Ground-state energy of soft matter in 4 dimensions with the double-Gaussian potential exp(−1.5r²) − 0.5 exp(−6r²)

Identical classical particles lie in 4 dimensions at mean density 1, with the pair energy v(r) = exp(−1.5r²) − 0.5 exp(−6r²). They may coincide. Bound e₀, the infimum of the energy per particle e over all periodic configurations, with any cell and any number of particles in it.

Bounds are rounded outwards (lower ones down, upper ones up). Unless stated otherwise, gaps come from the printed bounds.

Poisson summation gives, for any smooth and rapidly falling radial h,
e = [ĥ(0) − h(0)]/2 + ½ Σ n (v − h)(r) + ½ Σ m ĥ(k),
where n is the mean number of partners at distance r, m ≥ 0 is the Bragg intensity at |k| > 0 (1 for each reciprocal vector of a lattice), and transforms use exp(−2πik·x). The first term is Cohn and Kumar's bound if h ≤ v and ĥ ≥ 0. Numerically v̂(0) = 4.2494, and v̂ dips to −0.020 at k = 0.99, so h = v isn't allowed. The D₄ crystal has its first Bragg shell at 1.189, and putting that at the dip would take (1.189/0.99)⁴ = 2.1 particles per site.

The best trial crystal from a wider scan, and four of its rivals, with each pair on a site costing v(0) = 0.5. Both v and e use the unrounded r, and e covers all shells, with the tail bounded.
crystal | per site | first three r (n) on other sites | v(r) | e, at most
D₄ | 3 | 1.565 (72), 2.213 (72), 2.711 (288) | 0.0254, 0.000644, 1.63×10⁻⁵ | 1.4389
D₄ | 4 | 1.682 (96), 2.378 (96), 2.913 (384) | 0.0144, 0.000206, 2.97×10⁻⁶ | 1.4503
A₄* | 3 | 1.439 (30), 1.763 (60), 2.276 (60) | 0.0447, 0.00945, 0.000422 | 1.4684
A₄ | 3 | 1.522 (60), 2.152 (90), 2.636 (180) | 0.0310, 0.000959, 2.97×10⁻⁵ | 1.4749
A₄* | 4 | 1.547 (40), 1.894 (80), 2.446 (80) | 0.0276, 0.00459, 0.000127 | 1.4919

A certificate of degree 3. With x = 0.6πr² and y = πk²/0.6, the transform takes x, x², x³ times e⁻ˣ to 2 − y, 6 − 6y + y², 24 − 36y + 12y² − y³ times 0.6^(−2) e⁻ʸ. So
h = (0.4998 + 0.1387x + 0.08894x² − 0.005293x³) e⁻ˣ has
ĥ = 0.6^(−2) (1.183808 − 0.481792y + 0.025424y² + 0.005293y³) e⁻ʸ.
Interval arithmetic proves h ≤ v and ĥ ≥ 0. It's nearly tight at r = 0 (v = 0.5000, h = 0.4998), r = 1.72 (v = 0.01182, h = 0.01182) and k = 0.89 (ĥ = 2.4×10⁻⁵). With ĥ(0) = 3.2884 it gives e₀ ≥ 1.394.

Higher degrees, verified in the same way, with the best of five widths. Gaps are relative to the correlation energy, 0.6858, by which the upper bound undercuts the 2.1247 of uncorrelated particles. The shells (uncertified) are the first with a weight over 0.001 in the relaxed optimum, the cheapest n, m ≥ 0 that obey Poisson's formula to that degree. No configuration need have them.
degree | x/πr² | r (n) | k (m) | lower bound | gap | seconds (for that width)
3 | 0.6 | 0 (2.71), 1.723 (124) | 0.89 (31.9) | 1.3954 | 6.3% | 0.05
7 | 0.6 | 0 (2.43), 1.643 (92.8), 2.667 (395) | 0.887 (27), 1.432 (106) | 1.4198 | 2.8% | 0.06
15 | 0.4 | 0 (2.39), 1.633 (89.6), 2.57 (263) | 0.888 (26.5), 1.396 (78.2) | 1.4227 | 2.4% | 0.08
27 | 0.8 | 0 (2.39), 1.633 (89.5), 2.564 (257) | 0.887 (26.4), 1.393 (75.8) | 1.4228 | 2.3% | 0.2
41 | 0.8 | 0 (2.39), 1.633 (89.5), 2.564 (256) | 0.888 (26.4), 1.394 (75.7) | 1.4228 | 2.3% | 0.5
So 1.4228 ≤ e₀ ≤ 1.4389.

The gap, from unrounded values, shell by shell in the best trial state:
shell | n or m | share of gap
r = 0 | 2 | under 0.1%
r = 1.565 | 72 | 33.9%
r = 2.213 | 72 | 39.4%
k = 0.904 | 24 | 5.8%
k = 1.278 | 24 | 13.3%
k = 1.565 | 96 | 3.5%
Farther shells supply 4.1%.

The last h also proves e₀ ≥ 1.6728ρ − 0.25 at every density ρ. If no two particles are closer than r₀, h ≤ v is only needed beyond it, and degree 41 gives e ≥ 1.4289 for r₀ = 0.05 and e ≥ 1.4464 for r₀ = 0.1. So no configuration that keeps all particles 0.1 apart can reach e₀.